27 free fermions in a polyomino of 16 squares

· A · B C
D E · F G
H I J K ·
L M N O ·
P · · · ·

A to P are unit squares. Spinless fermions fill the lowest 27 levels λₙ of the continuum −∇² in their union, which has hard walls. Bound each level and the total energy. Do these levels obey Pólya's conjecture?

Bounds are rounded outwards (lower ones down, upper ones up), and the levels' ratios to Pólya's bound are rounded down. Gaps and percentages come from the printed bounds.

With area 16, the Li–Yau bound on the sum is 2π×27²/16 ≥ 286.2. Cutting the region into rectangles, and freeing each side that isn't entirely wall, lowers every level. A rectangle's levels are π² times the sum of (half-waves/length)² along x and y:

piece | size | hard on | levels/π²
AE | 1×2 | right, top | (1/2)² + (1/4)² = 5/16; (1/2)² + (3/4)² = 13/16; (1/2)² + (5/4)² = 29/16; (3/2)² + (1/4)² = 37/16; too high: (3/2)² + (3/4)² = 45/16
BCFG | 2×2 | left, right, top | (1/2)² + (1/4)² = 5/16; (1/2)² + (3/4)² = 13/16; 1 + (1/4)² = 17/16; 1 + (3/4)² = 25/16; (1/2)² + (5/4)² = 29/16; (3/2)² + (1/4)² = 37/16; too high: 1 + (5/4)² = 41/16
DHLP | 1×4 | left, bottom, top | (1/2)² + (1/4)² = 5/16; (1/2)² + (1/2)² = 1/2; (1/2)² + (3/4)² = 13/16; (1/2)² + 1 = 5/4; (1/2)² + (5/4)² = 29/16; (3/2)² + (1/4)² = 37/16; too high: (1/2)² + (3/2)² = 5/2
IJKMNO | 3×2 | right, bottom | (1/6)² + (1/4)² = 13/144; (1/2)² + (1/4)² = 5/16; (1/6)² + (3/4)² = 85/144; (5/6)² + (1/4)² = 109/144; (1/2)² + (3/4)² = 13/16; (5/6)² + (3/4)² = 181/144; (7/6)² + (1/4)² = 205/144; (1/6)² + (5/4)² = 229/144; (1/2)² + (5/4)² = 29/16; (7/6)² + (3/4)² = 277/144; (5/6)² + (5/4)² = 325/144; (3/2)² + (1/4)² = 37/16; too high: (3/2)² + (3/4)² = 45/16

Hard partitions raise every level:

piece | size | levels/π²
AE | 1×2 | 1 + (1/2)² = 5/4; 1 + 1 = 2; 1 + (3/2)² = 13/4; too high: 2² + (1/2)² = 17/4
BCFG | 2×2 | (1/2)² + (1/2)² = 1/2; (1/2)² + 1 = 5/4; 1 + (1/2)² = 5/4; 1 + 1 = 2; (1/2)² + (3/2)² = 5/2; (3/2)² + (1/2)² = 5/2; 1 + (3/2)² = 13/4; (3/2)² + 1 = 13/4; too high: (1/2)² + 2² = 17/4
D, P | 1×1 | 1 + 1 = 2; too high: 1 + 2² = 5
HIJKLMNO | 4×2 | (1/4)² + (1/2)² = 5/16; (1/2)² + (1/2)² = 1/2; (3/4)² + (1/2)² = 13/16; (1/4)² + 1 = 17/16; (1/2)² + 1 = 5/4; 1 + (1/2)² = 5/4; (3/4)² + 1 = 25/16; (5/4)² + (1/2)² = 29/16; 1 + 1 = 2; (1/4)² + (3/2)² = 37/16; (1/2)² + (3/2)² = 5/2; (3/2)² + (1/2)² = 5/2; (5/4)² + 1 = 41/16; (3/4)² + (3/2)² = 45/16; 1 + (3/2)² = 13/4; (3/2)² + 1 = 13/4; too high: (7/4)² + (1/2)² = 53/16

Crouzeix–Raviart levels μₙ on triangles of diameter at most h give 1/λₙ ≤ 1/μₙ + (0.1893h)² (Liu). This proves λ₃₃ ≥ 33.8, which lets the Lehmann–Goerisch method turn 32 piecewise polynomial Ritz functions into lower bounds. Level by level, there are four lower bounds and two upper ones:

n | ≥ cut | ≥ enclosing 5×5 box | ≥ Liu | ≥ Lehmann | ≤ Ritz | ≤ partitioned
1 | 0.89 | 0.78 | 2.46 | 2.47410 | 2.47412 | 3.09
2 | 3.08 | 1.97 | 4.06 | 4.07610 | 4.07611 | 4.94
3 | 3.08 | 1.97 | 4.69 | 4.71214 | 4.71215 | 4.94
4 | 3.08 | 3.15 | 5.90 | 5.94069 | 5.94071 | 8.02
5 | 3.08 | 3.94 | 7.31 | 7.35639 | 7.35641 | 10.49
6 | 4.93 | 3.94 | 9.43 | 9.51005 | 9.51008 | 12.34
7 | 5.82 | 5.13 | 9.99 | 10.07725 | 10.07729 | 12.34
8 | 7.47 | 5.13 | 10.92 | 10.99635 | 10.99637 | 12.34
9 | 8.01 | 6.71 | 11.41 | 11.47448 | 11.47449 | 12.34
10 | 8.01 | 6.71 | 12.24 | 12.30960 | 12.30962 | 12.34
11 | 8.01 | 7.10 | 12.51 | 12.59241 | 12.59243 | 15.43
12 | 8.01 | 7.89 | 13.11 | 13.20735 | 13.20738 | 17.89
13 | 10.48 | 7.89 | 15.26 | 15.36012 | 15.36014 | 19.74
14 | 12.33 | 9.86 | 15.66 | 15.76393 | 15.76395 | 19.74
15 | 12.40 | 9.86 | 17.16 | 17.29248 | 17.29251 | 19.74
16 | 14.05 | 10.26 | 18.05 | 18.19116 | 18.19119 | 19.74
17 | 15.42 | 10.26 | 19.28 | 19.46930 | 19.46935 | 19.74
18 | 15.69 | 11.44 | 19.60 | 19.73920 | 19.73921 | 22.83
19 | 17.88 | 11.44 | 21.28 | 21.48597 | 21.48604 | 24.68
20 | 17.88 | 12.63 | 22.55 | 22.82652 | 22.82663 | 24.68
21 | 17.88 | 13.42 | 23.17 | 23.40838 | 23.40851 | 24.68
22 | 17.88 | 13.42 | 23.91 | 24.20206 | 24.20225 | 24.68
23 | 18.98 | 14.60 | 24.23 | 24.49820 | 24.49834 | 25.30
24 | 22.27 | 14.60 | 24.35 | 24.62109 | 24.62121 | 27.76
25 | 22.82 | 15.79 | 25.55 | 25.84933 | 25.84958 | 32.08
26 | 22.82 | 15.79 | 26.93 | 27.27226 | 27.27264 | 32.08
27 | 22.82 | 16.18 | 28.10 | 28.42858 | 28.42923 | 32.08

Below, bracketing sums the cut and partitioned columns, and the finer Liu row and the last row sum theirs. The other rows are separate runs. Rows with a polynomial degree use Lehmann–Goerisch and Ritz, on meshes that are plain or graded towards the re-entrant corners. Liu's totals are compared with the last upper bound.

method | size | total ≥ | total ≤ | gap/upper | time
bracketing | 4 and 5 pieces | 325 | 497 | 35% | –
Liu, h = 0.35 | 720 edges | 381.9 | – | 12% | 0.1 s
Liu, h = 0.088 | 12096 edges | 429.1 | – | 0.93% | 2.7 s
degree 2 | 209 functions | no bound, as Ritz value 32 is 34.59 | 450.9 | – | 20 ms
degree 3 | 505 functions | 429.8 | 434.3 | 1.0% | 50 ms
degree 3, graded | 1015 functions | 431.6 | 433.7 | 0.48% | 0.1 s
degree 5, graded | 4381 functions | 433.1354 | 433.1380 | 0.00060% | 0.8 s

Pólya's λₙ ≥ 4πn/16 holds for all 27: in order, the levels are at least 3.15, 2.59, 1.99, 1.89, 1.87, 2.01, 1.83, 1.75, 1.62, 1.56, 1.45, 1.40, 1.50, 1.43, 1.46, 1.44, 1.45, 1.39, 1.43, 1.45, 1.41, 1.40, 1.35, 1.30, 1.31, 1.33, 1.34 times as high. Summed, it would give 296.8, or 69% of the last upper bound.